Order of two Bloch levels at Z in a tetragonal lattice with space group P4₂/mbc

A particle in the infinite continuum has H = −∇² + V, with

V = −0.5 C₁ − 0.8 C₂
C₁ = sin 2x sin y − sin x sin 2y
C₂ = cos 2x cos z − cos 2y cos z

The coordinates are the phases bᵢ·r of the cell's reciprocal basis, so ∇² = ∂x² + ∂y² + 1.5∂z², with energies in units of ħ²b₁²/2m. Reciprocal vectors G = (h, j, l) have integer entries, and |G|² = h² + j² + 1.5l².

At Bloch vector k = (0, 0, 1/2), sector A is odd under (x, y, z) → (−y + π, −x + π, −z + π) and (−x + π, y + π, −z). Sector B is even under (−x + π, y + π, z) and (y, −x, −z + π). Bound their lowest levels, E_A and E_B, and Δ = E_B − E_A.

Bounds and percentage ranges are rounded outwards (lower limits down, upper ones up), and each term in a sum's upper bound is rounded up. Percentages, and bounds on Δ for this V, come from the printed numbers.

Term by term V ≥ −(0.5×2 + 0.8×2) = −2.6, and subdividing the cell proves V ≥ v = −1.76.

Sector A has symmetrized waves of kinetic energy 1.375, 2.375, 4.375, …, of which ten are needed.

function | kinetic energy t | mean square
f₁ = sin x sin(z/2) − sin y cos(z/2) | 1.375 | 1/2
f₂ = cos x sin y sin(z/2) + sin x cos y cos(z/2) | 2.375 | 1/4
f₃ = sin 2x cos(z/2) + sin 2y sin(z/2) | 4.375 | 1/2
f₄ = sin x sin(3z/2) + sin y cos(3z/2) | 4.375 | 1/2
f₅ = cos 2x sin y cos(z/2) − sin x cos 2y sin(z/2) | 5.375 | 1/4
f₆ = cos 2x sin 2y sin(z/2) + sin 2x cos 2y cos(z/2) | 8.375 | 1/4
f₇ = cos 2x sin y cos(3z/2) + sin x cos 2y sin(3z/2) | 8.375 | 1/4
f₈ = sin 3x sin(z/2) − sin 3y cos(z/2) | 9.375 | 1/2
f₉ = cos 3x sin y sin(z/2) + sin x cos 3y cos(z/2) | 10.375 | 1/4
f₁₀ = sin 3x sin(3z/2) + sin 3y cos(3z/2) | 12.375 | 1/2

C₁f₁ = (1/2) f₂ − (1/2) f₃ + (1/2) f₆ − (1/2) f₉
C₂f₁ = (1/4) f₁ − (1/4) f₄ − (1/2) f₅ − (1/2) f₇ − (1/4) f₈ + (1/4) f₁₀
Vf₁ = −0.2 f₁ − 0.25 f₂ + 0.25 f₃ + 0.2 f₄ + 0.4 f₅ − 0.25 f₆ + 0.4 f₇ + 0.2 f₈ + 0.25 f₉ − 0.2 f₁₀

So f₁ has energy θ = 1.375 − 0.2 = 1.175, and squared couplings (after normalization) w₂ = 0.25²/2 = 0.03125, w₃ = 0.25² = 0.0625, w₄ = 0.2² = 0.04, w₅ = 0.4²/2 = 0.08, w₆ = 0.25²/2 = 0.03125, w₇ = 0.4²/2 = 0.08, w₈ = 0.2² = 0.04, w₉ = 0.25²/2 = 0.03125 and w₁₀ = 0.2² = 0.04. W = V − v is nonnegative with mean 1.56 in f₁, so Cauchy–Schwarz gives W ≥ |Wf₁⟩⟨Wf₁|/⟨f₁, Wf₁⟩ (Aronszajn). This rank-one term lifts the lowest level of −∇² + v from −0.385 to at least E, for any E between that and the next level, 0.615, at which Σ w/(t + v − E) ≤ 1.56²/(E + 0.385) − 1.56. At E = 0.57 the left side is 0.03125/0.045 + 0.1025/2.045 + 0.08/3.045 + 0.11125/6.045 + 0.04/7.045 + 0.03125/8.045 + 0.04/10.045 ≤ 0.695 + 0.051 + 0.027 + 0.019 + 0.006 + 0.004 + 0.004 = 0.806 and the right is at least 0.988, so E_A ≥ 0.57. V averages 0.4 in f₂, so f₁ + u f₂ has energy (1.175 − 0.25 u + 1.3875 u²)/(1 + 0.5 u²), and u = 0.15 gives E_A ≤ 1.16.

Sector B starts at t = 0.375, 2.375, 3.375, …, of which seven are needed.

function | t | mean square
g₁ = cos(z/2) + sin(z/2) | 0.375 | 1
g₂ = cos 2x cos(z/2) + cos 2y sin(z/2) | 4.375 | 1/2
g₃ = cos 2x sin(z/2) + cos 2y cos(z/2) | 4.375 | 1/2
g₄ = sin 2x sin y cos(z/2) − sin x sin 2y sin(z/2) | 5.375 | 1/4
g₅ = sin 2x sin y sin(z/2) − sin x sin 2y cos(z/2) | 5.375 | 1/4
g₆ = cos 2x cos(3z/2) − cos 2y sin(3z/2) | 7.375 | 1/2
g₇ = cos 2x sin(3z/2) − cos 2y cos(3z/2) | 7.375 | 1/2

C₁g₁ = g₄ + g₅
C₂g₁ = (1/2) g₂ − (1/2) g₃ + (1/2) g₆ + (1/2) g₇
Vg₁ = −0.4 g₂ + 0.4 g₃ − 0.5 g₄ − 0.5 g₅ − 0.4 g₆ − 0.4 g₇

Here θ = 0.375, and w₂ = 0.4²/2 = 0.08, w₃ = 0.4²/2 = 0.08, w₄ = 0.5²/4 = 0.0625, w₅ = 0.5²/4 = 0.0625, w₆ = 0.4²/2 = 0.08 and w₇ = 0.4²/2 = 0.08. Now W has mean 1.76, and E = 0.24 lies between −1.385 and 0.615. The sum is 0.16/2.375 + 0.125/3.375 + 0.16/5.375 ≤ 0.068 + 0.038 + 0.030 = 0.136, against 1.76²/1.625 − 1.76 ≥ 0.146, so E_B ≥ 0.24. V averages 0 in g₂, so g₁ + u g₂ has energy (0.375 − 0.4 u + 2.1875 u²)/(1 + 0.5 u²), and u = 0.1 gives E_B ≤ 0.36.

So far −0.92 ≤ Δ ≤ −0.21, which already puts B lower. Now let P project on a sector's n functions of least kinetic energy, listed above or not. Ritz's upper bound ignores the rest. Schur's lower bound keeps the couplings to them, but lowers V to −1.76 among them. Aronszajn's lowers W = V + 1.76 ≥ 0 to WP(PWP)⁻¹PW, and also bounds the second level, which Temple's inequality needs.

sector | n | Ritz (upper) | Schur | Aronszajn | Temple | (upper − best lower)/splitting | time
A | 1 | 1.18 | 0.55 | 0.57 | no bound | 77% | 4 ms
A | 4 | 1.125 | 1.055 | 1.059 | 0.906 | 8.4% | 4 ms
A | 11 | 1.087 | 1.071 | 1.071 | 1.011 | 2.0% | 5 ms
A | 25 | 1.07448 | 1.07425 | 1.07425 | 1.07230 | 0.029% | 6 ms
A | 59 | 1.0742767 | 1.0742726 | 1.0742727 | 1.0742098 | 0.00051% | 12 ms
B | 1 | 0.38 | 0.24 | 0.24 | −1.48 | 18% | 4 ms
B | 3 | 0.38 | 0.23 | 0.25 | 0.14 | 17% | 5 ms
B | 8 | 0.311 | 0.279 | 0.280 | 0.229 | 3.9% | 4 ms
B | 18 | 0.28712 | 0.28678 | 0.28679 | 0.28475 | 0.042% | 6 ms
B | 44 | 0.2868256 | 0.2868188 | 0.2868189 | 0.2867496 | 0.00085% | 10 ms

Hence −0.7874578 ≤ Δ ≤ −0.7874471, and B is lower. Among all the levels at this k (uncertified), E_A is shared by bands 3 and 4 and E_B is shared by bands 1 and 2.

First-order perturbation theory gives Δ = −0.8. Second order gives 1.175 − 0.03125/1 − 0.1025/3 − 0.08/4 − 0.11125/7 − 0.04/8 − 0.03125/9 − 0.04/11 ≈ 1.061582 for A, which is provably too low, by about 1.6% of |Δ|. For B it gives 0.375 − 0.16/4 − 0.125/5 − 0.16/7 ≈ 0.287143, which is provably too high, by 0.040% to 0.042% of |Δ|.

By Hellmann–Feynman, ⟨C⟩ is a level's slope in that term's amplitude. Every term has mean 0 in g₁. The means in the converged states are uncertified, and the last column is proved.

term | mean in f₁ | in state A | in state B | Δ without the term
C₁ | 0 | 0.18 | 0.10 | [−0.808, −0.807]
C₂ | 1/4 | 0.38 | 0.16 | [−0.967, −0.966]